Deep tunnelling of CF₃ in 1,1-dibromo-1-chloro-2,2,2-trifluoroethane

The CF₃ group of 1,1-dibromo-1-chloro-2,2,2-trifluoroethane (SMILES FC(F)(F)C(Cl)(Br)Br) turns about its C–C bond. In cm⁻¹, on 2π-periodic functions,

H = −0.218 d²/dφ² + V, V = 3261(1 − cos 3φ)/2 + 87(1 − cos 6φ)/2.

V was fitted to MP2/def2-TZVP energies along a relaxed scan, and F = 0.218 comes from the reduced moment of inertia; the rounded numbers define H.

The ground state, of energy E₀, has period 2π/3. The lowest level whose state gains a phase exp(2πi/3) over that angle lies higher by δ. Bound δ without subtracting two energies. All claims are about this model, not about experiment.

Bounds on E₀, δ and the integrals M and R are rounded outwards (lower ones down, upper ones up), but the tabulated q± and ψ± to the nearest. Ratios, percentages and bounds on δ come from the printed numbers.

Put θ = 3φ, let ψ be the ground state, and write M = ∫ψ² dθ and R = ∫ψ⁻² dθ over one period. Write the other state as fψ, with f(θ + 2π) = exp(2πi/3)f(θ). Then δ = min 1.962∫ψ²|f′|²/∫ψ²|f|². Over any period f changes by √3|f|, so by Cauchy–Schwarz 3|f|² ≤ R∫ψ²|f′|², and δ ≥ 5.886/(MR). Since 4·87 < 3261, V rises all the way from θ = 0 to π, and ψ falls. Now try f = 1 + (exp(2πi/3) − 1)t, with t(θ) = R⁻¹∫₀^θ ψ⁻². It has |f|² = 1 − 3t(1 − t), and ψ²t ≤ θ/R up to π, so ∫ψ²|f|² ≥ M − 3π²/R and δ ≤ 5.886/(MR − 3π²).

A rough E₀ is enough. With c = cos θ, exp(21.3c) has local energy 827.3602 − 1588.709c + 803.1398c² ≥ 41.69, which is Barta's lower bound. The state cos^84(θ/2) has ⟨c⟩ = 84/85 and energy 1.962·84²/668 + 3261/170 + 87·169/(85·86) ≈ 20.724 + 19.182 + 2.011. So 41.69 ≤ E₀ ≤ 41.92.

Start at the barrier top with ψ = 1, ψ′ = 0, and follow ψ″ = qψ, q = (V − E₀)/1.962, into the well. By Sturm's comparison a larger q makes ψ larger. On 6 steps of 30°, use q₊ = (max V − 41.69)/1.962 or q₋ = (min V − 41.92)/1.962, with values of ψ± at each step's end:

θ | V | q₋ | q₊ | ψ₋ | ψ₊
180° to 150° | 3261.0 to 3064.3 | 1540 | 1641 | 4.21×10⁸ | 8.13×10⁸
150° to 120° | 3064.3 to 2511.0 | 1258 | 1541 | 5.17×10¹⁶ | 6.96×10¹⁷
120° to 90° | 2511.0 to 1717.5 | 854.0 | 1259 | 2.53×10²³ | 8.55×10²⁵
90° to 60° | 1717.5 to 880.5 | 427.4 | 854.1 | 1.53×10²⁸ | 4.19×10³²
60° to 30° | 880.5 to 240.2 | 101.1 | 427.5 | 4.53×10³⁰ | 2.54×10³⁷
30° to 0° | 240.2 to 0.0 | −21.37 | 101.2 | held | 7.53×10³⁹

The first entries are cosh(39.25π/6) and cosh(40.51π/6). ψ₋ is held constant from the step on which it would turn down, since the true ψ keeps rising. Integrating exactly, M ≤ 2∫ψ₊² ≤ 5.64×10⁷⁸ and R ≤ 2∫ψ₋⁻² ≤ 0.0510, which already proves δ ≥ 2.04×10⁻⁷⁷ cm⁻¹. The table refines the steps, and its starred rows use 41.9154 ≤ E₀ ≤ 41.9157, from 37 plane waves and a Schur complement.

steps | M | R | δ | upper/lower | time
6 | [2.34×10⁶¹, 5.64×10⁷⁸] | [0.0493, 0.0510] | [2.04×10⁻⁷⁷, 5.11×10⁻⁶⁰] | 2.5×10¹⁷ | 2 ms
20 | [1.16×10⁶⁸, 1.83×10⁷³] | [0.04937, 0.04952] | [6.49×10⁻⁷², 1.03×10⁻⁶⁶] | 160000 | 3 ms
100 | [1.51×10⁷⁰, 1.67×10⁷¹] | [0.0493745, 0.0493828] | [7.13×10⁻⁷⁰, 7.90×10⁻⁶⁹] | 11 | 8 ms
500 | [3.93×10⁷⁰, 6.46×10⁷⁰] | [0.0493753, 0.0493780] | [1.84×10⁻⁶⁹, 3.04×10⁻⁶⁹] | 1.65 | 40 ms
2500 | [4.76×10⁷⁰, 5.34×10⁷⁰] | [0.0493755, 0.0493776] | [2.23×10⁻⁶⁹, 2.51×10⁻⁶⁹] | 1.13 | 200 ms
2500* | [4.76×10⁷⁰, 5.24×10⁷⁰] | [0.04937732, 0.04937750] | [2.27×10⁻⁶⁹, 2.51×10⁻⁶⁹] | 1.11 | 200 ms
20000* | [4.966×10⁷⁰, 5.026×10⁷⁰] | [0.049377395, 0.049377420] | [2.371×10⁻⁶⁹, 2.401×10⁻⁶⁹] | 1.013 | 1.4 s

At 2500 steps the rough E₀ accounts for 15% of ln(upper/lower). In the end E₀ is known to 0.0003 cm⁻¹ and δ to 3.0×10⁻⁷¹, or 1.3% of itself; subtraction would need both levels to 73 digits (uncertified, it gives 2.3861×10⁻⁶⁹). Half a tunnelling period of the CF₃ group in 1,1-dibromo-1-chloro-2,2,2-trifluoroethane is about 7.0×10⁵⁷ s. Mathieu's deep-well formula 11.772·√(2/π)·s^(3/4)·exp(−4√s), with s = 3261/1.962 ≈ 1662.08 and the term 87(1 − cos 6φ)/2 ignored, gives 3.68×10⁻⁶⁸, or 15.5 times the lower bound.

Gaps and ratios use the printed bounds unless stated. Intermediate decimals and uncertified values are each rounded from full precision. The final bounds are the row with 20000 steps, and the worked staircase is the first row.